What the relaxed density matrices get wrong

Example 1: CP at 1.37 Å (doublet), in cc-pVDZ

CP, with its nuclei 1.37 Å apart along z. We keep 9 electrons in 26 localized ROHF/cc-pVDZ orbitals of the doublet, and freeze 12 core electrons. Filled in Hartree–Fock: 1 = σ(C–P), 2 = πx(C–P), 3 = πy(C–P), 4 = sp(P). Half filled: 5 = sp(C). Empty: 6 = σ*(C–P), 7 = πx*(C–P), 8 = πy*(C–P). Outer (empty, and beyond the valence shells): 9–17 = s, px, py, pz, dxy, dyz, dz², dxz, dx²−y² on C; 18–26 = s, px, py, pz, dxy, dyz, dz², dxz, dx²−y² on P.

H is the Hamiltonian in these orbitals, defined by its integrals rounded to doubles, and E₀ is its lowest doublet energy, in this finite basis and not the continuum. Energies are in millihartree, measured from the Hartree–Fock energy, rounded to −378.41315 hartree. Hartree–Fock means the solution that our iterations reach, which need not be the lowest. Bounds are proved, rounding errors included, and other numbers are only computed. The bounds are rounded outwards, and the windows between them come from the printed numbers. A solve can stop short of its optimum, usually by under 0.1 millihartree, so two solves of the same program can differ slightly.

A lower bound L comes from a semidefinite program that writes H − L as a sum of squares, plus terms that vanish at this electron number and spin. The P, Q and G conditions supply the squares O†O in which O is a sum of terms a_p a_q (P), of terms a†_p a†_q (Q), or of terms a†_p a_q and a constant (G). The T2′ condition supplies (C + u)†(C + u) + (C + v)(C + v)†, whose three-body parts cancel. Here C is a sum of cubic terms a†_p a_q a_r, and u and v are sums of single annihilators. We take the state with S_z = S, and use the terms of T2′ that change S_z by ½. The dual program minimizes the energy over one- and two-electron density matrices that give the vanishing terms a zero mean and no allowed square a negative one. No real state need have these relaxed density matrices. A square's mean is a quadratic form in its coefficients, so each condition says that this form's matrix has no negative eigenvalue. To write it, we normal-order the terms with respect to Hartree–Fock, and count distinct products of spin-orbital operators as orthonormal.

An upper bound comes from a trial state, for which we try two or more choices of orbitals and starting point, suggested by a rough solve with T2′, and keep the most promising. Apart from the bound, we compute the state's second-order perturbation correction, from a random sample of its terms if there are too many to sum. After the rough solve, each solve starts near the trial state's density matrices or from an earlier solution, so a relaxed value that hardly affects the lower bound can stay too close to the trial state's.

A selected-CI trial state of about 2 million determinants in natural orbitals gives E₀ ≤ −238.8, and second-order perturbation theory would lower its energy by 0.29. In the tables of lower bounds, each row adds its own conditions to P, Q and G. Some rows restrict the index triples pqr of C, but not u and v. Occupied means filled or half filled in Hartree–Fock, and outer orbitals are the empty ones beyond the valence shells. Before the bound comes the lowest eigenvalue of the added matrix at the relaxed density matrices of P, Q and G, in thousandths. A negative eigenvalue is a violation, and any above −0.05 is shown as 0.
conditions | T2′ triples | lowest eigenvalue | E₀ ≥ | window
(a) P, Q and G alone | 0 | – | −297.9 | 59.1
(b) T2′ with at least one index occupied | 8315 | −41.0 | −245.7 | 6.9
(c) T2′ in full | 17576 | −41.6 | −241.8 | 3.0

To see how each relaxation gets below the truth, we compare its density matrices with the trial state's, which are themselves only approximate. Write H as its Hartree–Fock energy plus the Fock operator and the repulsion, both normal-ordered with respect to Hartree–Fock. The class (pq|rs) holds the repulsion's terms that move one electron from q to p and another from s to r, and their adjoints, where f is a filled spin orbital and e an empty one. These are their means.
part of H | trial state | (a) | (b) | (c)
Fock operator | 301.5 | 422.0 | 332.7 | 316.4
(fe|fe), double excitations | −439.2 | −544.1 | −452.0 | −444.1
(fe|ef), exchange between a hole and a particle | 95.7 | 130.9 | 102.1 | 97.6
(ff|ee), attraction between a hole and a particle | −344.4 | −721.0 | −425.8 | −370.2
(ff|ff), scattering of two holes | 87.5 | 231.1 | 116.7 | 94.6
(ee|ee), scattering of two particles | 97.9 | 244.7 | 124.0 | 105.6
(ff|fe), a hole making a particle–hole pair | −7.9 | −22.7 | −12.0 | −9.8
(ee|fe), a particle making a particle–hole pair | −30.0 | −38.8 | −31.3 | −31.8
total, before rounding | −238.8 | −297.8 | −245.6 | −241.8

The Fock operator charges for moving electrons. These are the changes in occupation from Hartree–Fock, in thousandths, for some of the orbitals.
orbital | trial state | (a) | (b) | (c)
1 σ(C–P) | −35 | −47 | −38 | −37
2 πx(C–P) | −101 | −147 | −113 | −106
4 sp(P) | −78 | −106 | −87 | −83
5 sp(C) | 11 | 45 | 15 | 14
6 σ*(C–P) | 25 | 32 | 27 | 25
7 πx*(C–P) | 88 | 114 | 98 | 92
9 outer s(C) | 3.9 | 5.0 | 4.2 | 4.1
10 outer px(C) | 4.9 | 6.6 | 5.3 | 5.1
13 outer dxy(C) | 5.0 | 6.6 | 5.3 | 5.1
18 outer s(P) | 6.1 | 7.6 | 6.5 | 6.3
19 outer px(P) | 4.4 | 6.0 | 4.8 | 4.6
22 outer dxy(P) | 10 | 15 | 11 | 11

Next we sort the amplitudes ⟨a†_a↑ a†_b↓ a_j↓ a_i↑⟩ of the double excitations by their size in the trial state. The entries are the sums of their squares, in thousandths.
size (leaving out those under 0.0003) | number | trial state | (a) | (b) | (c)
over 0.03 | 16 | 62.5 | 102 | 68.7 | 64.7
0.01 to 0.03 | 155 | 37.3 | 74.0 | 39.8 | 38.4
0.003 to 0.01 | 573 | 17.2 | 35.7 | 18.3 | 17.8
0.001 to 0.003 | 805 | 2.91 | 9.80 | 3.20 | 3.05
0.0003 to 0.001 | 454 | 0.20 | 1.7 | 0.22 | 0.21

Last, in each class, some of the single means that P, Q and G get most wrong. Each is of a†_p↑ a†_r↓ a_s↓ a_q↑, normal-ordered and in thousandths, and comes after its coefficient (pq|rs) in H.

Double excitations:
p,q,r,s | (pq|rs) | trial state | (a) | (b) | (c)
1,6,1,5: σ(C–P), σ*(C–P), σ(C–P), sp(C) | 1 | 3.1 | 24.1 | 4.0 | 3.6
4,7,2,5: sp(P), πx*(C–P), πx(C–P), sp(C) | −6 | 15.4 | 42.4 | 16.1 | 16.0
4,7,4,7: sp(P), πx*(C–P), sp(P), πx*(C–P) | 54 | −48.7 | −70.4 | −52.1 | −49.6
7,2,7,2: πx*(C–P), πx(C–P), πx*(C–P), πx(C–P) | 110 | −115.4 | −135.6 | −120.2 | −116.8
7,5,7,1: πx*(C–P), sp(C), πx*(C–P), σ(C–P) | 20 | −17.3 | −39.5 | −18.4 | −17.6
8,5,5,3: πy*(C–P), sp(C), sp(C), πy(C–P) | 22 | −70.0 | −94.9 | −74.9 | −72.2

Exchange between a hole and a particle:
p,q,r,s | (pq|rs) | trial state | (a) | (b) | (c)
3,8,5,4: πy(C–P), πy*(C–P), sp(C), sp(P) | −31 | −13.3 | −19.3 | −14.0 | −13.4
6,1,4,5: σ*(C–P), σ(C–P), sp(P), sp(C) | −15 | −4.4 | −7.7 | −4.7 | −4.5
7,4,4,7: πx*(C–P), sp(P), sp(P), πx*(C–P) | 54 | 2.1 | −1.2 | 2.0 | 2.0
8,2,2,8: πy*(C–P), πx(C–P), πx(C–P), πy*(C–P) | 12 | −3.0 | −6.4 | −3.2 | −3.0

Attraction between a hole and a particle:
p,q,r,s | (pq|rs) | trial state | (a) | (b) | (c)
4,4,5,5: sp(P), sp(P), sp(C), sp(C) | 252 | −2.1 | −10.1 | −2.5 | −2.0
5,5,5,5: sp(C), sp(C), sp(C), sp(C) | 627 | −13.9 | −36.6 | −18.3 | −16.3
7,7,2,2: πx*(C–P), πx*(C–P), πx(C–P), πx(C–P) | 418 | −24.9 | −44.0 | −30.3 | −27.1
8,8,4,4: πy*(C–P), πy*(C–P), sp(P), sp(P) | 355 | −9.0 | −29.1 | −13.0 | −10.6

Scattering of two holes:
p,q,r,s | (pq|rs) | trial state | (a) | (b) | (c)
3,3,4,4: πy(C–P), πy(C–P), sp(P), sp(P) | 331 | 7.9 | 25.8 | 11.2 | 9.3
4,4,2,2: sp(P), sp(P), πx(C–P), πx(C–P) | 331 | 5.4 | 20.4 | 8.8 | 6.4
5,5,4,4: sp(C), sp(C), sp(P), sp(P) | 252 | 3.8 | 22.7 | 7.1 | 5.3

Scattering of two particles:
p,q,r,s | (pq|rs) | trial state | (a) | (b) | (c)
7,7,5,5: πx*(C–P), πx*(C–P), sp(C), sp(C) | 420 | 10.5 | 25.4 | 13.1 | 11.7
7,7,7,7: πx*(C–P), πx*(C–P), πx*(C–P), πx*(C–P) | 428 | 19.3 | 33.1 | 22.8 | 20.2

A hole making a particle–hole pair:
p,q,r,s | (pq|rs) | trial state | (a) | (b) | (c)
4,7,2,4: sp(P), πx*(C–P), πx(C–P), sp(P) | −35 | 1.6 | 8.3 | 2.7 | 2.4
5,7,1,2: sp(C), πx*(C–P), σ(C–P), πx(C–P) | 25 | −1.2 | −10.1 | −1.6 | −1.3

A particle making a particle–hole pair:
p,q,r,s | (pq|rs) | trial state | (a) | (b) | (c)
2,7,5,5: πx(C–P), πx*(C–P), sp(C), sp(C) | 132 | −5.5 | −12.4 | −7.0 | −6.6
4,7,5,7: sp(P), πx*(C–P), sp(C), πx*(C–P) | −6 | 5.7 | 10.0 | 6.3 | 6.0
5,7,5,7: sp(C), πx*(C–P), sp(C), πx*(C–P) | 33 | −1.5 | −7.6 | −1.9 | −1.8
8,5,5,8: πy*(C–P), sp(C), sp(C), πy*(C–P) | 33 | 3.4 | 8.4 | 4.5 | 3.8

With P, Q and G alone, 16 of the 25 errors here that have a nonzero coefficient lower the energy. Over whole classes, that relaxation's errors are 120.5 in the Fock operator, −104.9 in the double excitations, 35.2 in the exchange, −376.6 + 143.6 + 146.8 = −86.2 in the attraction and scattering together, and −14.8 − 8.8 = −23.6 in the last two classes.

Example 2: the radical cation of selenoformaldehyde, in 6-31G

The definitions and methods carry over from above, with every symbol now referring to this example.

CH₂Se⁺, the radical cation of selenoformaldehyde (SMILES C=[Se]). Its nuclei are fixed at these points, in Å:
C 0 0 1.356
Se 0 0 −0.354
H3 0 −0.908 1.956
H4 0 0.908 1.956
We keep 11 electrons in 25 localized ROHF/6-31G orbitals of the doublet, and freeze 30 core electrons. Filled in Hartree–Fock: 1 = σ(C–Se), 2 = πx(C–Se), 3 = σ(C–H3), 4 = σ(C–H4), 5 = s(Se). Half filled: 6 = py(Se). Empty: 7 = σ*(C–Se), 8 = πx*(C–Se), 9 = σ*(C–H3), 10 = σ*(C–H4). Outer (empty, and beyond the valence shells): 11–14 = s, px, py, pz on C; 15–23 = s, px, py, pz, dxy, dyz, dz², dxz, dx²−y² on Se; 24 = s on H3; 25 = s on H4.

Energies are in millihartree, measured from the Hartree–Fock energy, rounded to −2438.15475 hartree.

A selected-CI trial state of about 2 million determinants in natural orbitals gives E₀ ≤ −163.1, and second-order perturbation theory would lower its energy by 0.08.
conditions | T2′ triples | lowest eigenvalue | E₀ ≥ | window
(a) P, Q and G alone | 0 | – | −206.1 | 43.0
(b) T2′ with a repeated index | 1825 | −12.1 | −198.9 | 35.8
(c) T2′ with p occupied | 3750 | −25.1 | −184.5 | 21.4
(d) T2′ in full | 15625 | −29.1 | −164.6 | 1.5

part of H | trial state | (a) | (b) | (c) | (d)
Fock operator | 224.0 | 299.4 | 288.7 | 285.0 | 230.8
(fe|fe), double excitations | −306.5 | −388.5 | −376.6 | −343.5 | −309.3
(fe|ef), exchange between a hole and a particle | 67.8 | 91.9 | 89.6 | 82.0 | 68.5
(ff|ee), attraction between a hole and a particle | −250.0 | −518.0 | −461.0 | −382.4 | −260.5
(ff|ff), scattering of two holes | 62.6 | 172.1 | 147.0 | 107.0 | 65.4
(ee|ee), scattering of two particles | 67.9 | 175.7 | 151.1 | 113.9 | 70.7
(ff|fe), a hole making a particle–hole pair | −5.1 | −10.3 | −10.2 | −9.3 | −5.9
(ee|fe), a particle making a particle–hole pair | −23.7 | −28.4 | −27.5 | −37.1 | −24.3
total, before rounding | −163.1 | −206.0 | −198.9 | −184.5 | −164.5

These are the changes in occupation from Hartree–Fock, in thousandths, for some of the orbitals.
orbital | trial state | (a) | (b) | (c) | (d)
1 σ(C–Se) | −35 | −42 | −43 | −45 | −36
2 πx(C–Se) | −136 | −171 | −162 | −169 | −139
3 σ(C–H3) | −33 | −45 | −44 | −45 | −34
5 s(Se) | −18 | −28 | −26 | −26 | −19
6 py(Se) | 5 | 12 | 11 | 21 | 6
7 σ*(C–Se) | 37 | 46 | 46 | 41 | 38
8 πx*(C–Se) | 132 | 156 | 152 | 173 | 135
9 σ*(C–H3) | 22 | 30 | 28 | 25 | 22
11 outer s(C) | 2.5 | 3.7 | 3.8 | 3.0 | 2.6
12 outer px(C) | 4.2 | 5.8 | 5.8 | 5.4 | 4.3
15 outer s(Se) | 4.6 | 8.2 | 7.6 | 6.0 | 4.8
16 outer px(Se) | 4.5 | 6.9 | 6.7 | 5.6 | 4.6
19 outer dxy(Se) | 0.3 | 0.4 | 0.4 | 0.4 | 0.3
24 outer s(H3) | 2.2 | 2.8 | 2.8 | 2.6 | 2.2

Next we sort the amplitudes ⟨a†_a↑ a†_b↓ a_j↓ a_i↑⟩ of the double excitations by their size in the trial state.
size (leaving out those under 0.0003) | number | trial state | (a) | (b) | (c) | (d)
over 0.03 | 7 | 61.5 | 78.5 | 72.3 | 71.3 | 62.1
0.01 to 0.03 | 75 | 21.1 | 40.6 | 35.9 | 28.1 | 21.6
0.003 to 0.01 | 406 | 12.2 | 39.0 | 31.0 | 18.9 | 12.6
0.001 to 0.003 | 820 | 2.66 | 11.2 | 9.72 | 5.43 | 2.78
0.0003 to 0.001 | 1264 | 0.47 | 3.7 | 3.3 | 1.2 | 0.50

Last, in each class, some of the single means that P, Q and G get most wrong.

Double excitations:
p,q,r,s | (pq|rs) | trial state | (a) | (b) | (c) | (d)
1,10,1,9: σ(C–Se), σ*(C–H4), σ(C–Se), σ*(C–H3) | −14 | 5.2 | 26.8 | 17.5 | 11.0 | 5.6
7,5,7,5: σ*(C–Se), s(Se), σ*(C–Se), s(Se) | 51 | −29.5 | −50.7 | −40.8 | −38.2 | −30.2
8,2,6,4: πx*(C–Se), πx(C–Se), py(Se), σ(C–H4) | −20 | 27.4 | 48.4 | 43.0 | 30.6 | 28.5
8,6,6,2: πx*(C–Se), py(Se), py(Se), πx(C–Se) | −11 | 91.4 | 111.0 | 99.9 | 108.5 | 93.4
8,4,8,3: πx*(C–Se), σ(C–H4), πx*(C–Se), σ(C–H3) | 18 | −9.8 | −32.3 | −17.4 | −12.0 | −10.3
8,5,8,5: πx*(C–Se), s(Se), πx*(C–Se), s(Se) | 33 | −23.3 | −40.2 | −33.2 | −29.6 | −23.6
10,4,10,4: σ*(C–H4), σ(C–H4), σ*(C–H4), σ(C–H4) | 153 | −75.9 | −93.1 | −86.5 | −82.2 | −76.2

Exchange between a hole and a particle:
p,q,r,s | (pq|rs) | trial state | (a) | (b) | (c) | (d)
5,7,8,2: s(Se), σ*(C–Se), πx*(C–Se), πx(C–Se) | −20 | −7.3 | −10.8 | −10.7 | −8.3 | −7.3
8,2,4,6: πx*(C–Se), πx(C–Se), σ(C–H4), py(Se) | −20 | −6.0 | −10.6 | −10.9 | −7.1 | −6.1

Attraction between a hole and a particle:
p,q,r,s | (pq|rs) | trial state | (a) | (b) | (c) | (d)
2,2,6,6: πx(C–Se), πx(C–Se), py(Se), py(Se) | 351 | −2.4 | −13.2 | −11.3 | −6.9 | −2.9
6,6,6,6: py(Se), py(Se), py(Se), py(Se) | 436 | −11.7 | −20.6 | −18.9 | −21.7 | −12.9
8,8,2,2: πx*(C–Se), πx*(C–Se), πx(C–Se), πx(C–Se) | 371 | −47.2 | −58.6 | −55.1 | −68.8 | −48.8
8,8,4,4: πx*(C–Se), πx*(C–Se), σ(C–H4), σ(C–H4) | 434 | −3.2 | −15.4 | −11.9 | −7.0 | −3.6

Scattering of two holes:
p,q,r,s | (pq|rs) | trial state | (a) | (b) | (c) | (d)
2,2,3,3: πx(C–Se), πx(C–Se), σ(C–H3), σ(C–H3) | 308 | 3.2 | 12.0 | 10.3 | 6.9 | 3.6
4,4,4,4: σ(C–H4), σ(C–H4), σ(C–H4), σ(C–H4) | 687 | 8.5 | 15.8 | 13.2 | 10.9 | 8.4

Scattering of two particles:
p,q,r,s | (pq|rs) | trial state | (a) | (b) | (c) | (d)
7,7,6,6: σ*(C–Se), σ*(C–Se), py(Se), py(Se) | 362 | 1.7 | 9.1 | 7.8 | 2.7 | 1.9
7,7,8,8: σ*(C–Se), σ*(C–Se), πx*(C–Se), πx*(C–Se) | 411 | 6.7 | 12.8 | 10.2 | 8.5 | 7.1
8,8,6,6: πx*(C–Se), πx*(C–Se), py(Se), py(Se) | 303 | 11.7 | 27.9 | 23.1 | 26.1 | 13.2
8,8,8,8: πx*(C–Se), πx*(C–Se), πx*(C–Se), πx*(C–Se) | 466 | 37.3 | 47.5 | 43.9 | 45.2 | 37.6

A hole making a particle–hole pair:
p,q,r,s | (pq|rs) | trial state | (a) | (b) | (c) | (d)
8,2,2,2: πx*(C–Se), πx(C–Se), πx(C–Se), πx(C–Se) | −13 | 27.5 | 33.2 | 30.5 | 33.0 | 27.9
8,5,2,5: πx*(C–Se), s(Se), πx(C–Se), s(Se) | −43 | 3.9 | 8.4 | 6.3 | 5.1 | 4.1
16,1,2,5: outer px(Se), σ(C–Se), πx(C–Se), s(Se) | −11 | 1.0 | 4.2 | 3.0 | 1.3 | 1.0

A particle making a particle–hole pair:
p,q,r,s | (pq|rs) | trial state | (a) | (b) | (c) | (d)
1,7,8,8: σ(C–Se), σ*(C–Se), πx*(C–Se), πx*(C–Se) | 82 | −10.8 | −13.3 | −11.5 | −12.8 | −11.0
2,8,8,8: πx(C–Se), πx*(C–Se), πx*(C–Se), πx*(C–Se) | 87 | −27.5 | −31.8 | −30.5 | −34.8 | −27.9
8,6,6,8: πx*(C–Se), py(Se), py(Se), πx*(C–Se) | 9 | 14.1 | 19.3 | 18.1 | 21.5 | 14.9
8,8,6,3: πx*(C–Se), πx*(C–Se), py(Se), σ(C–H3) | 10 | −1.9 | −4.8 | −4.3 | −3.3 | −2.0

With P, Q and G alone, 17 of the 26 errors here that have a nonzero coefficient lower the energy. Over whole classes, that relaxation's errors are 75.4 in the Fock operator, −82.0 in the double excitations, 24.1 in the exchange, −268.0 + 109.5 + 107.8 = −50.7 in the attraction and scattering together, and −5.2 − 4.7 = −9.9 in the last two classes.

Example 3: the triplet C₃H₄O (SMILES [CH2]O[C]=C) with its O–C3 bond stretched to 1.45 Å, in STO-3G

The definitions and methods carry over from above, with every symbol now referring to this example.

The triplet C₃H₄O (SMILES [CH2]O[C]=C, with its heavy atoms numbered from the left), with its O–C3 bond stretched from 1.29 to 1.45 Å. Its nuclei are fixed at these points, in Å:
C1 −0.017 −0.471 −1.554
O 0.003 0.6 −0.727
C3 0 0.528 0.722
C4 0 −0.336 1.711
H5 0.044 −0.238 −2.596
H6 0.026 −1.467 −1.161
H7 0.01 −1.415 1.562
H8 −0.006 −0.011 2.736
We keep 22 electrons in 20 localized ROHF/STO-3G orbitals of the triplet, and freeze 8 core electrons. Filled in Hartree–Fock: 1 = σ(C1–O), 2 = σ(C1–H5), 3 = σ(C1–H6), 4 = sp(O), 5 = p(O), 6 = σ(O–C3), 7 = σ(C3–C4), 8 = π(C3–C4), 9 = σ(C4–H7), 10 = σ(C4–H8). Half filled: 11 = p(C1), 12 = sp(C3). Empty: 13 = σ*(C1–O), 14 = σ*(C1–H5), 15 = σ*(C1–H6), 16 = σ*(O–C3), 17 = σ*(C3–C4), 18 = π*(C3–C4), 19 = σ*(C4–H7), 20 = σ*(C4–H8).

H is the Hamiltonian in these orbitals, defined by its integrals rounded to doubles, and E₀ is its lowest triplet energy, in this finite basis and not the continuum. Energies are in millihartree, measured from the Hartree–Fock energy, rounded to −188.19010 hartree.

The T1 condition supplies C†C + CC† with C a sum of terms a_p a_q a_r. We take the state with S_z = S, and call cubic terms doublet or quartet as they change S_z by ½ or 3/2. The quartet part of T2′ has no u or v, so it is plain T2.

A selected-CI trial state of about 2 million determinants in localized orbitals gives E₀ ≤ −247.8, and second-order perturbation theory would lower its energy by 0.37. In the tables of lower bounds, each row adds its own conditions to P, Q and G. T2′ there means its doublet part. Occupied means filled or half filled in Hartree–Fock.
conditions | T2′ triples | lowest eigenvalue | E₀ ≥ | window
(a) P, Q and G alone | 0 | – | −337.7 | 89.9
(b) T1 | – | −19.3 | −293.5 | 45.7
(c) T2 quartet | – | −16.5 | −310.1 | 62.3
(d) T2′ with at least two indices occupied | 5184 | −37.0 | −273.6 | 25.8
(e) T2′ with q or r occupied | 6720 | −41.5 | −259.2 | 11.4
(f) T2′ in full | 8000 | −45.6 | −251.4 | 3.6

part of H | trial state | (a) | (b) | (c) | (d) | (e) | (f)
Fock operator | 352.3 | 534.8 | 469.3 | 510.1 | 450.3 | 398.5 | 370.3
(fe|fe), double excitations | −466.5 | −636.8 | −554.7 | −584.7 | −512.4 | −488.2 | −473.9
(fe|ef), exchange between a hole and a particle | 88.8 | 149.2 | 120.7 | 129.2 | 111.5 | 97.1 | 91.0
(ff|ee), attraction between a hole and a particle | −416.8 | −1153.0 | −882.9 | −1002.7 | −629.9 | −501.8 | −441.0
(ff|ff), scattering of two holes | 109.4 | 413.4 | 294.8 | 341.6 | 178.6 | 135.1 | 114.9
(ee|ee), scattering of two particles | 105.2 | 404.8 | 300.3 | 338.7 | 177.2 | 129.1 | 110.8
(ff|fe), a hole making a particle–hole pair | −14.2 | −33.7 | −21.5 | −26.1 | −24.4 | −19.5 | −15.9
(ee|fe), a particle making a particle–hole pair | −6.1 | −16.3 | −19.3 | −16.1 | −24.3 | −9.3 | −7.6
total, before rounding | −247.8 | −337.6 | −293.4 | −310.0 | −273.5 | −259.1 | −251.4

These are the changes in occupation from Hartree–Fock, in thousandths, for some of the orbitals.
orbital | trial state | (a) | (b) | (c) | (d) | (e) | (f)
1 σ(C1–O) | −25 | −33 | −30 | −32 | −28 | −26 | −26
2 σ(C1–H5) | −22 | −31 | −28 | −30 | −25 | −23 | −23
4 sp(O) | −13 | −25 | −22 | −23 | −17 | −15 | −14
5 p(O) | −25 | −55 | −43 | −48 | −44 | −35 | −28
6 σ(O–C3) | −34 | −45 | −41 | −44 | −38 | −36 | −36
7 σ(C3–C4) | −20 | −30 | −26 | −28 | −22 | −21 | −21
8 π(C3–C4) | −111 | −146 | −138 | −143 | −147 | −127 | −114
9 σ(C4–H7) | −24 | −34 | −31 | −33 | −27 | −25 | −25
11 p(C1) | 13 | 4 | 11 | 9 | −2 | 3 | 13
12 sp(C3) | 3 | 15 | 13 | 15 | 7 | 4 | 4
13 σ*(C1–O) | 31 | 45 | 43 | 45 | 42 | 36 | 33
14 σ*(C1–H5) | 22 | 31 | 27 | 29 | 26 | 24 | 22
16 σ*(O–C3) | 42 | 66 | 62 | 65 | 60 | 50 | 45
17 σ*(C3–C4) | 20 | 30 | 25 | 27 | 26 | 23 | 21
18 π*(C3–C4) | 121 | 174 | 150 | 160 | 155 | 136 | 126
19 σ*(C4–H7) | 23 | 34 | 29 | 32 | 29 | 26 | 24
20 σ*(C4–H8) | 22 | 33 | 28 | 31 | 28 | 25 | 23

Next we sort the amplitudes ⟨a†_a↑ a†_b↓ a_j↓ a_i↑⟩ of the double excitations by their size in the trial state.
size (leaving out those under 0.0003) | number | trial state | (a) | (b) | (c) | (d) | (e) | (f)
over 0.03 | 15 | 95.6 | 124 | 107 | 115 | 101 | 97.7 | 96.4
0.01 to 0.03 | 99 | 29.7 | 70.5 | 50.8 | 57.5 | 39.7 | 34.2 | 31.3
0.003 to 0.01 | 448 | 13.5 | 73.2 | 34.4 | 44.8 | 22.6 | 17.7 | 14.7
0.001 to 0.003 | 750 | 2.43 | 28.7 | 11.3 | 14.5 | 5.11 | 3.79 | 2.80
0.0003 to 0.001 | 1414 | 0.50 | 15 | 5.3 | 5.4 | 1.3 | 0.90 | 0.63

Last, in each class, some of the single means that P, Q and G get most wrong.

Double excitations:
p,q,r,s | (pq|rs) | trial state | (a) | (b) | (c) | (d) | (e) | (f)
2,15,2,13: σ(C1–H5), σ*(C1–H6), σ(C1–H5), σ*(C1–O) | −18 | 6.3 | 31.4 | 11.1 | 21.2 | 9.6 | 9.2 | 6.7
3,14,3,13: σ(C1–H6), σ*(C1–H5), σ(C1–H6), σ*(C1–O) | −18 | 6.3 | 33.3 | 11.4 | 21.4 | 9.7 | 9.4 | 6.8
7,16,7,12: σ(C3–C4), σ*(O–C3), σ(C3–C4), sp(C3) | 17 | −8.1 | −32.2 | −19.7 | −21.7 | −14.2 | −9.8 | −9.0
9,20,9,17: σ(C4–H7), σ*(C4–H8), σ(C4–H7), σ*(C3–C4) | 15 | −4.7 | −31.9 | −9.8 | −20.2 | −7.4 | −7.6 | −5.0
10,17,10,19: σ(C4–H8), σ*(C3–C4), σ(C4–H8), σ*(C4–H7) | 15 | −4.8 | −30.1 | −9.0 | −18.7 | −7.6 | −7.4 | −5.1
11,18,1,12: p(C1), π*(C3–C4), σ(C1–O), sp(C3) | 6 | −5.7 | −35.9 | −13.8 | −23.1 | −12.8 | −7.2 | −7.4
11,18,8,11: p(C1), π*(C3–C4), π(C3–C4), p(C1) | −4 | 23.5 | 74.2 | 61.9 | 61.7 | 38.7 | 32.9 | 27.3
12,17,7,16: sp(C3), σ*(C3–C4), σ(C3–C4), σ*(O–C3) | 24 | −13.3 | −38.5 | −24.1 | −28.7 | −18.0 | −17.3 | −13.8
12,18,8,12: sp(C3), π*(C3–C4), π(C3–C4), sp(C3) | 23 | −97.3 | −130.4 | −113.6 | −121.1 | −109.4 | −103.0 | −99.9

Exchange between a hole and a particle:
p,q,r,s | (pq|rs) | trial state | (a) | (b) | (c) | (d) | (e) | (f)
11,18,12,1: p(C1), π*(C3–C4), sp(C3), σ(C1–O) | 6 | 1.4 | 8.3 | 5.2 | 4.9 | 3.7 | 2.4 | 1.9
11,18,12,4: p(C1), π*(C3–C4), sp(C3), sp(O) | −7 | −1.9 | −7.7 | −6.3 | −5.0 | −4.2 | −3.0 | −2.4
11,18,18,5: p(C1), π*(C3–C4), π*(C3–C4), p(O) | −14 | −2.4 | −8.3 | −6.4 | −5.5 | −4.8 | −3.3 | −2.9

Attraction between a hole and a particle:
p,q,r,s | (pq|rs) | trial state | (a) | (b) | (c) | (d) | (e) | (f)
11,11,11,11: p(C1), p(C1), p(C1), p(C1) | 610 | −5.9 | −26.9 | −18.1 | −29.8 | −16.6 | −12.3 | −7.4
18,18,8,8: π*(C3–C4), π*(C3–C4), π(C3–C4), π(C3–C4) | 500 | −51.5 | −77.7 | −72.5 | −76.7 | −69.4 | −60.4 | −54.0

Scattering of two holes:
p,q,r,s | (pq|rs) | trial state | (a) | (b) | (c) | (d) | (e) | (f)
11,11,5,5: p(C1), p(C1), p(O), p(O) | 425 | 0.7 | 14.2 | 8.7 | 7.3 | 3.8 | 2.4 | 1.0
11,11,8,8: p(C1), p(C1), π(C3–C4), π(C3–C4) | 192 | 1.5 | 23.3 | 14.9 | 22.3 | 17.7 | 10.0 | 2.8
12,12,8,8: sp(C3), sp(C3), π(C3–C4), π(C3–C4) | 432 | 11.5 | 25.6 | 21.5 | 23.0 | 18.9 | 14.5 | 12.4

Scattering of two particles:
p,q,r,s | (pq|rs) | trial state | (a) | (b) | (c) | (d) | (e) | (f)
16,16,11,11: σ*(O–C3), σ*(O–C3), p(C1), p(C1) | 310 | 1.6 | 17.6 | 14.5 | 18.4 | 6.3 | 3.5 | 2.2
18,18,11,11: π*(C3–C4), π*(C3–C4), p(C1), p(C1) | 208 | 4.2 | 27.2 | 21.8 | 29.0 | 13.1 | 8.6 | 5.8
18,18,12,12: π*(C3–C4), π*(C3–C4), sp(C3), sp(C3) | 466 | 13.1 | 27.5 | 26.2 | 32.6 | 19.4 | 15.6 | 14.1

A hole making a particle–hole pair:
p,q,r,s | (pq|rs) | trial state | (a) | (b) | (c) | (d) | (e) | (f)
11,18,8,5: p(C1), π*(C3–C4), π(C3–C4), p(O) | 0 | −1.1 | −12.8 | −5.4 | −6.3 | −6.3 | −3.1 | −1.4
11,18,8,8: p(C1), π*(C3–C4), π(C3–C4), π(C3–C4) | −33 | 0.4 | 8.3 | 2.6 | 3.6 | 6.2 | 3.9 | 1.1
12,16,5,8: sp(C3), σ*(O–C3), p(O), π(C3–C4) | −1 | −0.8 | −6.7 | −3.3 | −2.8 | −2.5 | −1.8 | −1.1

A particle making a particle–hole pair:
p,q,r,s | (pq|rs) | trial state | (a) | (b) | (c) | (d) | (e) | (f)
16,18,16,8: σ*(O–C3), π*(C3–C4), σ*(O–C3), π(C3–C4) | 19 | −0.6 | −5.8 | −1.5 | −3.5 | −3.9 | −0.9 | −0.9
18,18,6,16: π*(C3–C4), π*(C3–C4), σ(O–C3), σ*(O–C3) | −75 | 3.5 | 9.9 | 7.3 | 8.8 | 8.4 | 5.0 | 4.0
18,18,8,11: π*(C3–C4), π*(C3–C4), π(C3–C4), p(C1) | 12 | 1.1 | −5.5 | −2.3 | −2.2 | −0.8 | 0.3 | 0.8

With P, Q and G alone, 15 of the 25 errors here that have a nonzero coefficient lower the energy. Over whole classes, that relaxation's errors are 182.5 in the Fock operator, −170.3 in the double excitations, 60.4 in the exchange, −736.2 + 304.0 + 299.6 = −132.6 in the attraction and scattering together, and −19.5 − 10.2 = −29.7 in the last two classes.